Second-order bounds on the dipole moment μ_z of OF

OF has a bond of 1.35 Å, with z pointing from O to F. Ĥ is the Coulomb Hamiltonian of 9 electrons (8 more are frozen) in 8 orbitals: 1π⁴ 5σ² 2π³ of Hartree–Fock (ROHF) in cc-pVTZ, and the 3 virtual combinations with the largest summed exchange integrals with them. Its rounded integrals define a finite-basis problem, not the continuum one. Energies are in Eh, with totals counted from E(ROHF) = −174.186 Eh. The spin-averaged Fock levels are 1π −0.773/−0.735, 5σ −0.728 (53% on F), 2π −0.560/−0.284, 6σ 0.936 (58% on O) and 1δ 5.849. Percentages are uncertified weights of orbitals on atoms and, below, of vectors in excitations i → a of the ROHF determinant (only the largest are listed).

ψ is the lowest of 588 ²B₂ states (in C₂v), and A is the dipole moment μ_z, Σqz over all charges q, about the centre of nuclear charge (in D). Operators are projected on these states. Enclose ⟨A⟩ in ψ with a width quadratic in the error of the trial states φ: configuration interaction truncated by excitation rank. A sharp floor under the second level may be used. Bounds are rounded outwards. Widths are taken from the printed bounds; other table entries, intermediate steps and diagnostics use unrounded values.

As exceptions, shares of the width and ratios quoted in the text come from the printed numbers. The bound s on the sine of φ's angle to ψ is rounded up.

The one-electron matrix of A has the rounded eigenvalues −3.08 (×2), −3.04, −3.01, −2.5, 2.82, 3.44, 3.45, and the frozen electrons add 0.70. Filling the unrounded ones from either end with 5 up spins and 4 down spins gives A₋ = −26.3 ≤ A ≤ A₊ = 12.2. The second ²B₂ level (90% 1π → 2π), rounded down, is β = 0.300. A verified Cholesky factorization of Ĥ − β plus a rank-one term proves that only ψ lies below it (this step needs the whole matrix, and is not timed below). Let E and a be the means in φ, r = (Ĥ − E)φ, σ = ‖r‖ and f = (A − a)φ. By Temple and Eckart, the sine of φ's angle to ψ is at most s = σ/√(σ² + (β − E)²).

For x ⊥ φ, subtracting [Ĥ, |x⟩⟨φ| − |φ⟩⟨x|] from A leaves ⟨A⟩ unchanged since ψ is an eigenstate (the hypervirial theorem). In φ, the mean becomes a′ = a − 2⟨r, x⟩ and the spread ρ = ‖f − Kx‖, where K is Ĥ − E projected off φ. Splitting ψ along and across φ then puts ⟨A⟩ between a′ ∓ 2sρ + s²(A∓ − a′ ∓ 2σ‖x‖), and solving Kx ≈ f removes the term linear in s.

CISDTQ has E = −0.0467 and σ = 0.002604, so s = 0.002604/√(0.002604² + 0.3467²) ≈ 0.00752. It has a = −0.31392, ‖f‖ = 3.637 and ⟨r, f⟩ = 1.67×10⁻⁵. On f, K has mean 1.3466 and root mean square 1.3917, so the best multiple is x = (1.3466/1.3917²) f = 0.695 f, with ρ = 3.637×√(1 − (1.3466/1.3917)²) ≈ 0.918. With x minimizing ρ among m vectors f, Kf, …:
m | ms | ρ | ‖x‖ | a′ | 2sρ | lower | upper
0 | – | 3.64 | 0 | −0.31392 | 0.0546 | −0.38 | −0.25
1 | 1 | 0.918 | 2.53 | −0.31394 | 0.0138 | −0.330 | −0.299
2 | 3 | 0.821 | 2.61 | −0.31394 | 0.0123 | −0.328 | −0.300
4 | 4 | 0.556 | 3.21 | −0.31397 | 0.00835 | −0.324 | −0.304
8 | 7 | 0.0658 | 4.03 | −0.31395 | 0.000989 | −0.3165 | −0.3122
16 | 10 | 0.00244 | 4.05 | −0.31395 | 3.66×10⁻⁵ | −0.3155 | −0.3132
32 | 15 | 1.62×10⁻⁶ | 4.05 | −0.31395 | 2.43×10⁻⁸ | −0.3155 | −0.3132

At m = 16 the bounds are −0.31395 − 3.66×10⁻⁵ − 5.64×10⁻⁵×(25.99 + 0.021) and −0.31395 + 3.66×10⁻⁵ + 5.64×10⁻⁵×(12.51 + 0.021). The two terms in ρ are then 3.2% of the width, against 84% at m = 0. The last x is 69% 1π → 2π, 25% 5σ → 6σ and 4.2% 1π 5σ → 2π 6σ, and its largest contributions to a′ − a are −1.9×10⁻⁵ (1π³ 5σ² → 2π 6σ² 1δ²), −1.2×10⁻⁵ (1π² 5σ² → 6σ² 1δ²) and 2.4×10⁻⁶ (1π³ 2π → 6σ² 1δ²).

Diagonalization gives −0.31395, from which these errors are counted. Each row uses the first m within 15% of its best width (before clipping to A's range), and the last column divides its width by 0.147, the distance from ROHF's −0.461 to the uncertified true −0.314 (A₋ or A₊ marks a bound no better than that):
φ | dimension | σ | s | error of a | of the last a′ | width at m = 0 | m used | lower | upper | relative width
ROHF | 1 | 0.511 | 0.863 | −0.15 | 0.0025 | 38 | 1 | −25 | A₊ | 250
CIS | 6 | 0.511 | 0.863 | −0.15 | 0.0023 | 38 | 1 | −25 | A₊ | 250
CISD | 78 | 0.0631 | 0.180 | 0.0056 | −0.00016 | 4.0 | 8 | −1.2 | 0.2 | 9.5
CISDT | 246 | 0.0552 | 0.158 | −0.00059 | −1.7×10⁻⁵ | 3.4 | 8 | −1.0 | 0.1 | 7.5
CISDTQ | 460 | 0.00260 | 0.00752 | 2.9×10⁻⁵ | −6.8×10⁻⁸ | 0.13 | 16 | −0.3155 | −0.3132 | 0.016
CISDTQ5 | 568 | 0.00147 | 0.00426 | 4.0×10⁻⁷ | <10⁻⁸ | 0.064 | 16 | −0.31444 | −0.31370 | 0.0050

From CIS to CISDTQ5, s falls 200-fold, the plain width 590-fold and the corrected one 50000-fold. The ROHF value, −0.460594, is first excluded by CISDTQ, and CISDTQ5 proves that correlation in this space raises ⟨A⟩ by 0.14615 to 0.14690 D. ⟨A⟩ is negative, as CISDTQ is the first to prove, so that the F end is the negative one. Of the uncertified shift, 0.147, changes of occupation (chiefly 1π −0.012, 5σ −0.021, 2π +0.009, 6σ +0.022 and 1δ +0.003) supply 0.053. The other 0.094 is off-diagonal, A_pq times the density matrix, with its largest terms from 1π–2π (2×1.39×0.0637 ≈ 0.18) and 5σ–6σ (2×2.66×(−0.0164) ≈ −0.087).

Changing O–F from 1.35 Å, with new orbitals, CISDTQ5 gives:
O–F | ROHF | range | s | m | ρ | a′ | lower | upper
1.20 Å | 0.06 | [−23.8, 11.6] | 0.0024 | 16 | 0.00062 | 0.17514 | 0.17499 | 0.17521
1.60 Å | −1.15 | [−30.7, 13.9] | 0.0088 | 16 | 0.010 | −1.0117 | −1.0141 | −1.0103
1.80 Å | −1.61 | [−34.4, 15.5] | 0.014 | 16 | 0.021 | −1.4691 | −1.4752 | −1.4656
2.20 Å | −2.41 | [−42, 19] | 0.023 | 16 | 0.044 | −2.144 | −2.166 | −2.131

So ⟨A⟩ falls at each step from 1.20 Å to 2.20 Å, and it has opposite signs at 1.20 Å and 1.35 Å.